11 repelling beads joined by 10 springs into a tree

Classical beads a to k move in three dimensions. Each of the springs ab, bc, bd, be, bf, bg, bh, bi, bj, bk has the energy r²/2, and each of the 55 pairs of beads adds 1/r, r being their distance. Springs can cross. Enclose the lowest energy E₀.

Bounds are rounded outwards (lower ones down, upper ones up), the best c down, and energies in other dimensions up. Unless stated otherwise, gaps come from the printed bounds.

For any w > 0, 1/r ≥ m(w) − wr²/2 with m = (3/2)w^(1/3), and equality at w = 1/r³. Giving each pair a weight w leaves Σ m(w) plus a quadratic form in the positions, with the matrix Ω = L − L(w), where L is the springs' graph Laplacian and L(w) that of the weights. So Ω ⪰ 0 proves E₀ ≥ Σ m(w).

Equal weights. The degrees are 1, 10, 1, 1, 1, 1, 1, 1, 1, 1, 1, and det(λ − L) = λ(λ − 1)⁹(λ − 11). Its lowest nonzero root, 1, must cover the eigenvalue 11w of L(w), so w = 0.0909 (rounded down) and E₀ ≥ 37.09.

Paths. There are 10, 45 pairs at graph distances D = 1, 2. Try w = c/D³. By Cauchy–Schwarz a pair's r² is at most D times the sum of r² along a shortest path, so it loads each spring there by c/D², shared equally among such paths. The loads, divided by c, are
ab bc bd be bf bg bh bi bj bk: 1 + 9/4 = 3.25
Loads up to 1 keep Ω ⪰ 0, so c ≈ 0.3077. The unrounded c gives m ≈ 1.0127, 0.5063 and E₀ ≥ 32.91. Testing Ω directly allows c = 0.4444, for 37.20.

Free weights. E is convex in the Gram matrix of the beads, so its minimum in 10 dimensions is easy to find, and its unrounded distances give the best w, here rounded down.
pairs | D | r | w | m | r in 3D
ab bc bd be bf bg bh bi bj bk | 1 | 1.590 | 0.248 | 0.9424 | 1.62–1.63
ac ad ae af ag ah ai aj ak cd ce cf cg ch ci cj ck de df dg dh di dj dk ef eg eh ei ej ek fg fh fi fj fk gh gi gj gk hi hj hk ij ik jk | 2 | 2.370 | 0.0751 | 0.6329 | 1.75–3.26
Ω has the diagonal 0.076, 7.52, 0.076, 0.076, 0.076, 0.076, 0.076, 0.076, 0.076, 0.076, 0.076, and exact elimination finds only the positive pivots 0.08, 0.09, 0.0009, 0.0009, 0.0009, 0.0008, 0.0008, 0.0008, 0.0007, 0.0005. So E₀ ≥ 37.90. Weights of 14 digits (<0.01 s) give 37.91, and with the best of 150 descents in 3D,
37.91 ≤ E₀ ≤ 39.50.

Relative to the upper bound, the gap is 6.1% with equal weights, 17% with paths, 5.8% with the best c and 4.0% with free weights. The relaxed optimum spans 9 dimensions (numerically), with Σx² = 2.81, 2.81, 2.81, 2.81, 2.81, 2.81, 2.81, 2.81, 2.81 along its principal axes. The trial has Σx² = 9.07, 8.63, 8.63. Of the gap, from unrounded values, under 0.1% is the quadratic form Ω, and the tangents lose over 99.9%, led by the row of ac (99.7%). The best energies found in 1D (56.44) and in 2D (42.73) obey the same bound.